Bounds on the pair-binding energy of a seven-site cluster with 10 bonds in the attractive Hubbard model

The seven sites have one orbital each, and the 10 bonds are 1–2–3–4–5–6, 1–3, 1–4, 1–5, 1–7 and 3–7. The Hamiltonian is H = −t Σ hᵢⱼ + U Σ nᵢ↑nᵢ↓, where hᵢⱼ = Σσ (c†ᵢσ cⱼσ + h.c.) hops along a bond. Here t = 1 and U = −6, so energies are in units of t.

E(N) is the lowest energy of this finite lattice model with N electrons and any spin. We bound Δ = E(8) + E(6) − 2E(7).

Bounds are rounded outwards (lower ones down, upper ones up). Differences and percentages come from the printed numbers.

The one-electron levels are −3.3098, −1.1815, 0 (twice), 0.7231, 1.7682 and 2, so seven free electrons leave an open shell, with three in the two orbitals at 0.

energy | N = 6 | N = 7 | N = 8 | second difference
free electrons | −8.9826 | −8.9826 | −8.9826 | 0.0000
least interaction energy | −18 | −18 | −24 | −6
best determinant found (upper bounds) | −20.651 | −22.294 | −26.898 | −2.961
Lanczos vector (upper bounds) | −21.675 | −23.118 | −27.627 | −3.066

The Lanczos vectors have spins 0, 1/2 and 0. To prove Δ < 0, a lower bound on E(7) must exceed the mean of its neighbours' upper bounds, −24.651. For each N we minimize ⟨H⟩ over moments for which ⟨A†B⟩ is a positive semidefinite matrix and ⟨A†(Σnᵢ − N)⟩ = 0, averaging over the symmetry (2↔7), and verify the dual solution in interval arithmetic. For N = 7 every multiplet has a member with total Sᶻ = ½, so that is fixed too. At odd N, operators that lead to an impossible sector are set to annihilate the state. Rung 0 draws A and B from 1, cᵢσ, nᵢ, nᵢ↑nᵢ↓, cᵢ↑cᵢ↓ and the spins Sᵢ, and each later rung adds a family, all together with adjoints, spin-rotated images and i ↔ j.

rung | added | most moments | seconds | E(6) ≥ | E(7) ≥ | E(8) ≥ | Δ ≥ | Δ ≤
0 | – | 223 | 0.1 | −26.983 | −26.983 | −32.983 | −13.730 | 4.664
1 | nᵢ↓cᵢ↑ on the 7 sites | 317 | 0.1 | −22.510 | −24.206 | −28.372 | −4.646 | −0.890
2 | c†ⱼ↓cᵢ↑cᵢ↓ on the 10 bonds | 767 | 0.5 | −22.323 | −23.817 | −28.112 | −4.199 | −1.668
3 | nᵢcⱼ↑ on the 10 bonds | 1365 | 1.9 | −21.851 | −23.456 | −27.727 | −3.342 | −2.390
4 | c†ᵢσ cⱼσ′ and cᵢσ cⱼσ′ on the 10 bonds | 1809 | 3.6 | −21.847 | −23.444 | −27.724 | −3.335 | −2.414
5 | c†ₖ↓cᵢ↑cᵢ↓ on the 8 pairs i, k two bonds apart | 2376 | 7.6 | −21.791 | −23.379 | −27.694 | −3.249 | −2.544
6 | nᵢcₖ↑ on the 8 pairs i, k two bonds apart | 2783 | 13 | −21.764 | −23.318 | −27.678 | −3.206 | −2.666
7 | Sᶻᵢcⱼ↑ + S⁻ᵢcⱼ↓ on the 10 bonds | 3915 | 32 | −21.743 | −23.266 | −27.664 | −3.171 | −2.770

Rung 1 is the first to prove Δ < 0, so no chemical potential makes N = 7 the ground state. Moving one electron between two separate copies that hold 7 each lowers their total energy by 2.770 to 3.171. The last brackets on the three energies are 0.068, 0.148 and 0.037 wide, which makes that on Δ 0.401 wide, or 13% of the trial states' |Δ|.

Rung 6 gives these bounds when it is told less about the sector. With only the mean number fixed, it admits an equal mixture of 6 and 8 electrons, so no list of operators could prove Δ < 0.

rung 6 with | E(6) ≥ | E(7) ≥ | E(8) ≥ | Δ ≥ | Δ ≤
no condition on Sᶻ | −21.764 | −24.744 | −27.678 | −3.206 | 0.186
only ⟨Σnᵢ⟩ = N | −21.769 | −24.751 | −27.678 | −3.211 | 0.200

These are some of the last rung's uncertified moments, with the symmetry-averaged trial states' in brackets.

moment | N = 6 | N = 7 | N = 8
⟨n₁⟩ | 0.604 (0.595) | 0.586 (0.537) | 0.522 (0.497)
⟨n₂⟩ | 1.013 (1.038) | 1.401 (1.598) | 1.651 (1.671)
⟨n₃⟩ | 0.667 (0.649) | 0.630 (0.518) | 0.518 (0.479)
⟨n₄⟩ | 0.739 (0.724) | 0.836 (0.661) | 1.264 (1.297)
⟨n₅⟩ | 1.010 (1.018) | 0.966 (0.942) | 0.807 (0.765)
⟨n₆⟩ | 0.954 (0.938) | 1.179 (1.146) | 1.587 (1.619)
Σ⟨nᵢ↑nᵢ↓⟩ | 2.535 (2.533) | 2.726 (2.696) | 3.547 (3.543)

Around other electron numbers, rung 5 gives:

N | E(N) ≥ | E(N) ≤ | Δ ≥ | trial Δ | Δ ≤
3 | −10.918 | −10.881 | – | – | –
4 | −15.701 | −15.649 | 2.998 | 3.289 | 3.393
5 | −17.382 | −17.128 | −3.236 | −3.068 | −2.560
6 | −21.791 | −21.675 | 2.589 | 3.104 | 3.336
7 | −23.379 | −23.118 | −3.249 | −3.066 | −2.544
8 | −27.694 | −27.627 | 2.956 | 3.423 | 3.557
9 | −28.919 | −28.713 | −3.197 | −3.071 | −2.659
10 | −32.929 | −32.870 | 3.138 | 3.415 | 3.533
11 | −33.683 | −33.612 | – | – | –